Bose–Bose mixture on the plane of coupled ladders at filling 1/4 + 1/4

Each site of the infinite plane of coupled ladders (a square lattice whose horizontal bonds are, column by column, rungs and links) holds any number of bosons a and b, with n = n_a + n_b. A site has 2 leg bonds, 1 rung bond and 1 link bond.
H = −Σ_leg K_ij − ½ Σ_rung K_ij − ¼ Σ_link K_ij + Σ u_i, with K_ij = a_i†a_j + b_i†b_j + h.c. and u = 5n_a(n_a − 1) + 5n_b(n_b − 1) + 20n_a n_b.
Bound e, the lowest energy per site at mean density ⟨n_a⟩ = 1/4 and ⟨n_b⟩ = 1/4.

Bounds and percentage ranges are rounded outwards (lower ends down, upper ends up). Gaps and other percentages come from the printed numbers.

Anderson's bound writes H as a sum of overlapping cluster Hamiltonians h, each at least its lowest level. Single bonds need no chemical potential here. Each h conserves N = Σ n, so small N can be diagonalized (levels at or near the minimum are rounded down, to certified floors). For the tail of large N, h is bounded by a sum of one-site floors, since ±K_ij ≤ n_i + n_j, and minimizing over the composition gives u ≥ 5n² − 5n.
A leg bond has h = −K₁₂ + (4/11)(u₁ + u₂). On |a, b⟩, |ab, 0⟩ (symmetrized) it is [0, −2; −2, 80/11]. For N = 0…2 the lowest levels, with their (N_a, N_b), are 0, −1.0001 (1, 0), −0.885 (2, 0). For whole n the floor is (20/11)n² − (31/11)n ≥ 3n − 48/11 on each end, so h ≥ 3N − 96/11, which is at least 0.2727 from N = 3 on.
A rung bond has 1/2 times the h of a leg bond.
A link bond has 1/4 times the h of a leg bond.
So e ≥ −1.0001 + 1/2 × (−0.5001) + 1/2 × (−0.2501) ≥ −1.376.

For the star of bonds around a site, let h be 0.55u + 0.49n at the centre, plus the mean of 0.33u + 0.36n − K over its 2 leg neighbours, plus 0.08u + 0.07n − 0.25K for its rung neighbour, plus 0.04u + 0.03n − 0.125K for its link neighbour. For N = 0…7 the lowest levels, with their (N_a, N_b), are 0, −0.453 (1, 0), −0.572 (2, 0), −0.573 (3, 0), −0.463 (4, 0), −0.123 (5, 0), 0.373 (6, 0), 1.126 (7, 0). For whole n the floor is 2.75n² − 3.635n ≥ n − 1.885 on the centre, 0.825n² − 1.145n ≥ n − 1.32 on each of 2 tips, 0.4n² − 0.58n ≥ n − 1.56 on one tip and 0.2n² − 0.295n ≥ n − 2.085 on one tip, so h ≥ N − 8.17, which is at least −0.17 from N = 8 on. The stars add up to H with u replaced by u + 0.95n, so e ≥ −0.475 − 0.573 ≥ −1.048.

Trial states bound e from above. The best Gutzwiller product of one-site states that was found without phase separation has probabilities P(0), P(1), … ≈ 0.511, 0.478, 0.011, <0.001, … with |⟨a⟩| = 0.42 and |⟨b⟩| = 0.42. From its unrounded amplitudes, on-site energy 0.1375 and hopping −0.97 give e ≤ −0.832. Products of clusters of 2 sites, holding 1/2 of the leg bonds, give −0.861. Those of 3 sites, holding 2/3 of the leg bonds, give −0.873. Separating the species, each at density 1/2, in a cluster product, gives 1/2 × (−0.920) + 1/2 × (−0.920), or e ≤ −0.920.

In the table, a cluster's bonds first have equal weights within a class, each with its share of its ends. Then each u, n_a, n_b and bond gets its own weight. The chemical potential is optimized for every entry. Sectors up to the listed N (lower for a row's smaller clusters) are certified one by one, on symmetric states, which hold the lowest level by Perron–Frobenius. Gaps from the reweighted bounds to −0.920 are relative to T = 1.07, the size of the hopping energy in the phase-separated state.
clusters | sites | N ≤ | states in the largest sector | e ≥ (equal) | e ≥ (reweighted) | gap | seconds
bonds | 2, 2, 2 | 18 | 50 | −1.376 | −1.376 | 43% | 3
pairs of adjacent bonds of one class + rung bonds + link bonds | 3, 2, 2 | 5 | 32 | −1.189 | −1.166 | 23% | 0.4
4-rings | 4, 4 | 6 | 100 | −1.157 | −1.151 | 22% | 0.5
stars | 5 | 8 | 2692 | −1.050 | −1.048 | 12% | 3
two 4-rings on one bond | 6, 6, 6 | 9 | 15876 | −1.069 | −1.040 | 11% | 34

Once averaged over the lattice's symmetries, a state has the same ⟨n⟩, ⟨u⟩ and ⟨K⟩ throughout each class, and reweighting exploits that. The optimum of the equally weighted two 4-rings on one bond has these uncertified averages (leaving out a cluster whose bonds' best weights are nearly 0, where any missing share lies):
part | averages | its best share of the class's u or K
α: 4 sites of degree 2 | ⟨n⟩ = 0.50, ⟨u⟩ = 0.111 | 0.23
β: 2 sites of degree 3 | ⟨n⟩ = 0.50, ⟨u⟩ = 0.125 | 0.43
4 leg bonds α–β | ⟨K⟩ = 0.86 | 0.67
2 rung bonds α–α | ⟨K⟩ = 0.84 | 0.07
1 rung bond β–β | ⟨K⟩ = 0.75 | 0.92
γ: 4 sites of degree 2 | ⟨n⟩ = 0.50, ⟨u⟩ = 0.104 | 0.11
δ: 2 sites of degree 3 | ⟨n⟩ = 0.51, ⟨u⟩ = 0.121 | 0.22
4 leg bonds γ–δ | ⟨K⟩ = 0.88 | 0.33
2 link bonds γ–γ | ⟨K⟩ = 0.77 | 0.07
1 link bond δ–δ | ⟨K⟩ = 0.67 | 0.91
After reweighting, ⟨u⟩ = 0.125 on sites, ⟨K⟩ = 0.86 on leg bonds, ⟨K⟩ = 0.80 on rung bonds and ⟨K⟩ = 0.80 on link bonds. Leaving the weights of n, of u or of the bonds unoptimized gives −1.050, −1.059 or −1.067. With all weights free, also making equivalent sites agree on every P(n) up to n = 4 adds nothing visible. Thus −1.040 ≤ e ≤ −0.920, and the Gutzwiller bound is too high by 8.2% to 20% of T.

With the hopping scaled by s, using reweighted stars:
s | e ≥ | Gutzwiller e ≤
1/4 | −0.233 | −0.180
1/2 | −0.488 | −0.380
3/4 | −0.761 | −0.597
5/4 | −1.345 | −1.082
3/2 | −1.650 | −1.344
2 | −2.278 | −1.899
As e is concave in s, the true hopping energy at s = 1 is at least (−2.278 + 0.92)/1 = −1.358 and at most (−0.92 + 0.233)/0.75 = −0.916.